Adding strictly correlated electrons to 7 sites of a simple cubic lattice

A finite lattice model has any number of electrons, at most one per site. The sites are A (0,0,0), B (0,0,1), C (2,0,0), D (3,0,0), E (2,1,0), F (3,1,0), G (2,1,1). The softened Coulomb pair energy 500/√(r² + 9) is rounded to w = 158, 151, 144, 139, 134, 129, 118, 115, 112 at squared distances r² = 1, 2, 3, 4, 5, 6, 9, 10, 11. For 0 ≤ x ≤ 0.8 the mean occupations are ρ = A 0.7, B x, C 0.2 + x, D 0.9, E 0.6, F 0.2 + x, G 0.2 + x. A plan is a mixture of configurations (lists of occupied sites) with these means, and V(x) is the least mean repulsion of any plan.

The pair energies are
    B   C   D   E   F   G
A 158 139 118 134 115 129
B     134 115 129 112 134
C         158 158 151 151
D             151 158 144
E                 158 158
F                     151

Lower bounds. For a potential u on the sites, let c be the least of repulsion minus summed u over the 128 configurations. Averaging over a plan gives V(x) ≥ c + Σ u_i ρ_i(x), a line of slope u_B + u_C + u_F + u_G. Each u below is optimal at the stated x, and a configuration that attains c is in brackets.
1. At x = 0, u = (252, 244, 314, 307, 314, 302, 302) has c = 403 − 873 = −470 (ADE) and Σuρ = 824.7 + 1162x, so V ≥ 354.7 + 1162x.
2. At x = 0.8, u = (678, 667, 776, 729, 773, 733, 752) has c = 2088 − 4356 = −2268 (ABCDEF) and Σuρ = 2046.7 + 2928x, so V ≥ −221.3 + 2928x.
3. Lines 1 and 2 cross at x ≈ 0.33, where u = (527, 514, 599, 578, 594, 575, 575) has c = 1348 − 2788 = −1440 (ABDEF) and Σuρ = 1595.3 + 2263x, so V ≥ 155.3 + 2263x.
4. Lines 1 and 3 cross at x ≈ 0.18, where u = (388, 378, 452, 431, 447, 428, 431) has c = 839 − 1702 = −863 (ACDG) and Σuρ = 1189.9 + 1689x, so V ≥ 326.9 + 1689x.
5. Lines 2 and 3 cross at x ≈ 0.57, where u = (661, 653, 737, 704, 734, 708, 716) has c = 2067 − 4179 = −2112 (ABCDFG) and Σuρ = 1968.9 + 2814x, so V ≥ −143.1 + 2814x.
6. Lines 1 and 4 cross at x ≈ 0.05, where u = (376, 368, 440, 426, 438, 426, 424) has c = 405 − 1242 = −837 (ACF) and Σuρ = 1167.4 + 1658x, so V ≥ 330.4 + 1658x.
7. Lines 3 and 4 cross at x ≈ 0.30, where u = (391, 378, 455, 434, 450, 431, 431) has c = 858 − 1730 = −872 (ACDE) and Σuρ = 1197.7 + 1695x, so V ≥ 325.7 + 1695x.
8. Lines 3 and 5 cross at x ≈ 0.54, where u = (534, 526, 606, 578, 608, 582, 594) has c = 1348 − 2828 = −1480 (ABDEF) and Σuρ = 1615.2 + 2308x, so V ≥ 135.2 + 2308x.
9. Lines 2 and 5 cross at x ≈ 0.69, where u = (661, 653, 759, 726, 756, 730, 738) has c = 2067 − 4267 = −2200 (ABCDFG) and Σuρ = 2015.1 + 2880x, so V ≥ −184.9 + 2880x.
10. Lines 1 and 6 cross at x ≈ 0.05, where u = (257, 249, 319, 307, 319, 307, 307) has c = 403 − 883 = −480 (ADE) and Σuρ = 834.2 + 1182x, so V ≥ 354.2 + 1182x.
11. Lines 4 and 6 cross at x ≈ 0.11, where u = (386, 378, 450, 430, 444, 426, 430) has c = 839 − 1696 = −857 (ACDG) and Σuρ = 1184.8 + 1684x, so V ≥ 327.8 + 1684x.
12. Lines 3 and 8 cross at x ≈ 0.45, where u = (530, 524, 604, 580, 601, 577, 587) has c = 1348 − 2812 = −1464 (ABDEF) and Σuρ = 1607.2 + 2292x, so V ≥ 143.2 + 2292x.
13. Lines 2 and 9 cross at x ≈ 0.76, where u = (664, 653, 762, 729, 759, 733, 738) has c = 2088 − 4300 = −2212 (ABCDEF) and Σuρ = 2022.9 + 2886x, so V ≥ −189.1 + 2886x.
14. Lines 3 and 12 cross at x ≈ 0.42, where u = (525, 519, 599, 580, 596, 577, 582) has c = 1348 − 2797 = −1449 (ABDEF) and Σuρ = 1598.7 + 2277x, so V ≥ 149.7 + 2277x.

Upper bounds. At both ends, and wherever the highest line changes, a plan attains it:
x = 0: 0.4 ADE + 0.2 ADF + 0.1 ADG + 0.1 CDG + 0.1 CE + 0.1 DE costs 0.4·403 + 0.2·391 + 0.1·391 + 0.1·453 + 0.1·158 + 0.1·151 = 354.7.
Lines 1 and 10, x = 0.5/20 = 0.025: 0.425 ADE + 0.225 ADF + 0.125 CDG + 0.1 CE + 0.05 ADG + 0.05 DEG + 0.025 BDE costs 0.425·403 + 0.225·391 + 0.125·453 + 0.1·158 + 0.05·391 + 0.05·453 + 0.025·395 = 383.75.
Lines 10 and 6, x = 23.8/476 = 0.05: 0.55 ADE + 0.15 ADF + 0.15 CDG + 0.1 CFG + 0.05 BDE costs 0.55·403 + 0.15·391 + 0.15·453 + 0.1·453 + 0.05·395 = 413.3.
Lines 6 and 11, x = 2.6/26 = 0.1: 0.5 ADE + 0.2 ADFG + 0.1 BCF + 0.1 CDE + 0.1 CDG costs 0.5·403 + 0.2·815 + 0.1·397 + 0.1·467 + 0.1·453 = 496.2.
Lines 11 and 4, x = 0.9/5 = 0.18: 0.32 ADFG + 0.3 ADE + 0.18 BCDE + 0.08 CDE + 0.06 ACF + 0.04 CEG + 0.02 ACDG costs 0.32·815 + 0.3·403 + 0.18·845 + 0.08·467 + 0.06·405 + 0.04·467 + 0.02·839 = 630.92.
Lines 4 and 7, x = 1.2/6 = 0.2: 0.3 ADE + 0.3 ADFG + 0.2 BCDE + 0.1 ACFG + 0.1 CDE costs 0.3·403 + 0.3·815 + 0.2·845 + 0.1·836 + 0.1·467 = 664.7.
Lines 7 and 3, x = 170.4/568 = 0.3: 0.4 ADFG + 0.2 ACDE + 0.2 BCDE + 0.1 ADEG + 0.1 BCEF costs 0.4·815 + 0.2·858 + 0.2·845 + 0.1·834 + 0.1·842 = 834.2.
Lines 3 and 14, x = 5.6/14 = 0.4: 0.3 ACDFG + 0.2 ADEG + 0.2 BCDE + 0.1 ABDEF + 0.1 ADFG + 0.1 BCEF costs 0.3·1414 + 0.2·834 + 0.2·845 + 0.1·1348 + 0.1·815 + 0.1·842 = 1060.5.
Lines 14 and 12, x = 6.5/15 = 13/30: 1/3 ACDFG + 7/30 ADEG + 2/15 ABDEF + 2/15 BCDE + 0.1 BCEF + 1/15 BCDFG costs (1/3)·1414 + (7/30)·834 + (2/15)·1348 + (2/15)·845 + 0.1·842 + (1/15)·1408 = 1136.4.
Lines 12 and 8, x = 8/16 = 0.5: 0.4 ACDFG + 0.2 ABDEF + 0.2 BCDEG + 0.1 ADEG + 0.1 BCEF costs 0.4·1414 + 0.2·1348 + 0.2·1432 + 0.1·834 + 0.1·842 = 1289.2.
Lines 8 and 5, x = 278.3/506 = 0.55: 0.4 ACDFG + 0.25 ABDEF + 0.25 BCDEG + 0.05 ACEFG + 0.05 BCEFG costs 0.4·1414 + 0.25·1348 + 0.25·1432 + 0.05·1444 + 0.05·1436 = 1404.6.
Lines 5 and 9, x = 41.8/66 = 19/30: 7/30 ACDFG + 1/6 ABCDFG + 1/6 ABDEFG + 1/6 BCDEF + 2/15 BCDEG + 0.1 ACEFG + 1/30 ACDEG costs (7/30)·1414 + (1/6)·2067 + (1/6)·2064 + (1/6)·1424 + (2/15)·1432 + 0.1·1444 + (1/30)·1440 = 1639.1.
Lines 9 and 13, x = 4.2/6 = 0.7: 0.3 ABCDFG + 0.2 BCDEFG + 0.1 ABDEFG + 0.1 ACDEG + 0.1 ACDFG + 0.1 ACEFG + 0.1 BCDEF costs 0.3·2067 + 0.2·2162 + 0.1·2064 + 0.1·1440 + 0.1·1414 + 0.1·1444 + 0.1·1424 = 1831.1.
Lines 13 and 2, x = 32.2/42 = 23/30: 0.4 ABCDFG + 0.3 BCDEFG + 0.1 ACDEFG + 0.1 ACEFG + 1/30 ABCDEF + 1/30 ABDEFG + 1/30 ACDEG costs 0.4·2067 + 0.3·2162 + 0.1·2173 + 0.1·1444 + (1/30)·2088 + (1/30)·2064 + (1/30)·1440 = 2023.5.
x = 0.8: 0.4 ABCDFG + 0.3 BCDEFG + 0.2 ACDEFG + 0.1 ABCEFG costs 0.4·2067 + 0.3·2162 + 0.2·2173 + 0.1·2111 = 2121.1.
Mixing neighbouring plans attains it in between, so V is exact throughout. Its greatest sag below its end-to-end chord is 182.9, and relative to that the largest gap was 87% with 2 lines, 37% with 3, 7.5% with 4, 2.3% with 5 to 7, 1.9% with 8, 0.47% with 9 to 11, 0.19% with 12 and 0.13% with 13.

At a kink two potentials are optimal, so their difference stops a combination of counts n from fluctuating:
x | slope | in every optimal plan
0.025 | 1162 → 1182 | n(ABCEFG) = 2
0.05 | 1182 → 1658 | 121n(C) + 119n(ABDEF) + 117n(G) = 357, and also n(ABC) = 1
0.1 | 1658 → 1684 | 5n(ABC) + 3n(EG) + 2n(D) = 10, and also n(ABCD) = 2
0.18 | 1684 → 1689 | 3n(E) + 2n(ACF) + n(DG) = 6
0.2 | 1689 → 1695 | n(ACDEF) = 3
0.3 | 1695 → 2263 | 18n(CDEFG) + 17n(AB) = 71
0.4 | 2263 → 2277 | 7n(G) + 5n(B) + 2n(DEF) − 2n(A) = 9, and also n(BG) = 1
13/30 | 2277 → 2292 | n(ABCEG) = 3
0.5 | 2292 → 2308 | 7n(EG) + 5n(F) + 4n(A) + 2n(BC) − 2n(D) = 16, and also n(EFG) = 2
0.55 | 2308 → 2814 | 131n(C) + 127n(AB) + 126n(DEF) + 122n(G) = 632, and also n(ABC) = 2
19/30 | 2814 → 2880 | n(CDEFG) = 4
0.7 | 2880 → 2886 | n(ACDEF) = 4
23/30 | 2886 → 2928 | n(ABCEG) = 4
For any bias b between 1695 and 2263, V(x) − bx is least at x = 0.3. Of the slope's overall rise of 1766, the kinks where the total number is sharp carry 476 at x = 0.05 (three electrons), 568 at x = 0.3 (four electrons) and 506 at x = 0.55 (five electrons).